Lower bounds from smaller clusters, for charges (+1, +2, −1, −2) of masses (1.5, 1, 1, 1)

Four point charges move in continuous three-dimensional space, with H = Σ pᵢ²/2mᵢ + Σᵢ<ⱼ qᵢqⱼ/rᵢⱼ and ħ = 1. Particles 1 to 4 have charges +1, +2, −1, −2 and masses 1.5, 1, 1, 1. E is the bottom of the spectrum, at zero total momentum. Labels such as 13 name groups of particles. Bound E by splitting H.

Bounds are rounded outwards (lower ones down, upper ones up), with each ν in the sums over pairs rounded down. Gaps, and percentages of them, come from the printed numbers.

If H is split into pieces, E is at least the sum of their ground energies. An attraction −g/r with kinetic energy νk²/2, where the momentum k is conjugate to the separation, has the ground energy −g²/(2ν). An isolated pair has ν = 1/mᵢ + 1/mⱼ:
attracting pairs | g | ν | energy alone
13 | 1 | 5/3 | −0.3
14 | 2 | 5/3 | −1.2
23 | 2 | 2 | −1
24 | 4 | 2 | −4

Drop the repulsions (12, 34) and divide each particle's kinetic energy equally among its attractions. Rounded down, the pairs get ν₁₃ = ν₁₄ = 5/6; ν₂₃ = ν₂₄ = 1, so E ≥ −½[1/(5/6) + 4/(5/6) + 4/1 + 16/1] = −13.000. Better, particle 1 gives 0.21 to 13 and 0.79 to 14; 2 gives 0.08 to 23 and 0.92 to 24; 3 gives 0.27 to 13 and 0.73 to 23; 4 gives 0.29 to 14 and 0.71 to 24. Then ν₁₃ = 0.41; ν₁₄ = 0.8166; ν₂₃ = 0.81; ν₂₄ = 1.63, and E ≥ −½[1/0.41 + 4/0.8166 + 4/0.81 + 16/1.63] ≥ −11.046.

At zero total momentum p₁ can be eliminated, and any combination Σcₙpₙ with cⱼ − cᵢ = 1 (and c₁ = 0) is conjugate to the separation of i and j. A semidefinite program picks
k₁₃ = 0.441p₂ + p₃ + 0.377p₄, ν₁₃ = 0.724
k₁₄ = 0.755p₂ + 0.542p₃ + p₄, ν₁₄ = 1.208
k₂₃ = −0.37p₂ + 0.63p₃ − 0.167p₄, ν₂₃ = 1.364
k₂₄ = −0.589p₂ − 0.155p₃ + 0.411p₄, ν₂₄ = 1.866
To three decimals, Σνk² is 1.663p₂² + 1.665p₃² + 1.664p₄² + 1.332p₂·p₃ + 1.33p₂·p₄ + 1.331p₃·p₄, and twice the kinetic energy is 1.667p₂² + 1.667p₃² + 1.667p₄² + 1.333p₂·p₃ + 1.333p₂·p₄ + 1.333p₃·p₄. Unrounded, the latter minus the former is positive semidefinite. So E ≥ −½[1/0.724 + 4/1.208 + 4/1.364 + 16/1.866] ≥ −8.100.

A triple can also keep part of a repulsion. Each takes a positive part of the kinetic form, which fixes its three ν (rounded here, with their shares of the isolated values; the rest of each is spent in triples that lack that pair). Its energy is at least inf (hφ)/φ for its Hamiltonian h and any φ > 0 (Barta). Here log φ is a polynomial of 255 terms in compactified distances, and Bernstein expansions verify the infimum. With optimized shares:
134: potential −0.54/r₁₃ − 0.12/r₁₄ + 0.12/r₃₄, with ν₁₃ = 0.8345 (50%), ν₁₄ = 0.2711 (16%), ν₃₄ = 0.1840 (9.2%). Its pair 13 alone would have −0.1747, and the triple is above −0.1785.
234: potential −1.88/r₂₃ − 1.88/r₂₄ + 1.88/r₃₄, with ν₂₃ = 1.2809 (64%), ν₂₄ = 0.9408 (47%), ν₃₄ = 0.3600 (18%). Its pair 24 alone would have −1.878, and the triple is above −1.8897.
123: potential −0.46/r₁₃ − 0.12/r₂₃ + 0.1/r₁₂, with ν₁₃ = 0.7295 (44%), ν₂₃ = 0.3790 (19%), ν₁₂ = 0.0734 (4.4%). Its pair 13 alone would have −0.1450, and the triple is above −0.1530.
124: potential −1.88/r₁₄ − 2.12/r₂₄ + 1.9/r₁₂, with ν₁₄ = 1.208 (72%), ν₂₄ = 1.059 (53%), ν₁₂ = 0.356 (21%). Its pair 24 alone would have −2.122, and the triple is above −2.1460.
So E ≥ −0.1785 − 1.8897 − 0.1530 − 2.1460 ≥ −4.368.

From above, the separately calculated fragments 13 + 24 give E ≤ −4.300, which 200 correlated Gaussians don't improve. Relative to that energy:
pieces | E ≥ | gap | seconds
pairs, equal shares | −13.000 | 202% | –
pairs, tuned shares | −11.046 | 157% | –
pairs, mixed momenta | −8.100 | 88% | 0.05
triples | −4.368 | 1.6% | 99
Thus −4.368 ≤ E ≤ −4.300, from the row for triples. Triples close 98% of the gap that pairs leave.

The rest is uncertified. The triples' own trial energies add up to −4.335, so up to about 49% of their gap comes from bounding them, and the rest from the splitting. With the repulsions dropped, the best triples would give about −7.93. The last column is the loss, relative to |E|, of the best splitting without that triple and its copies.
triple | loss without it
134 | under 0.5%
234 | 25%
123 | under 0.5%
124 | 31%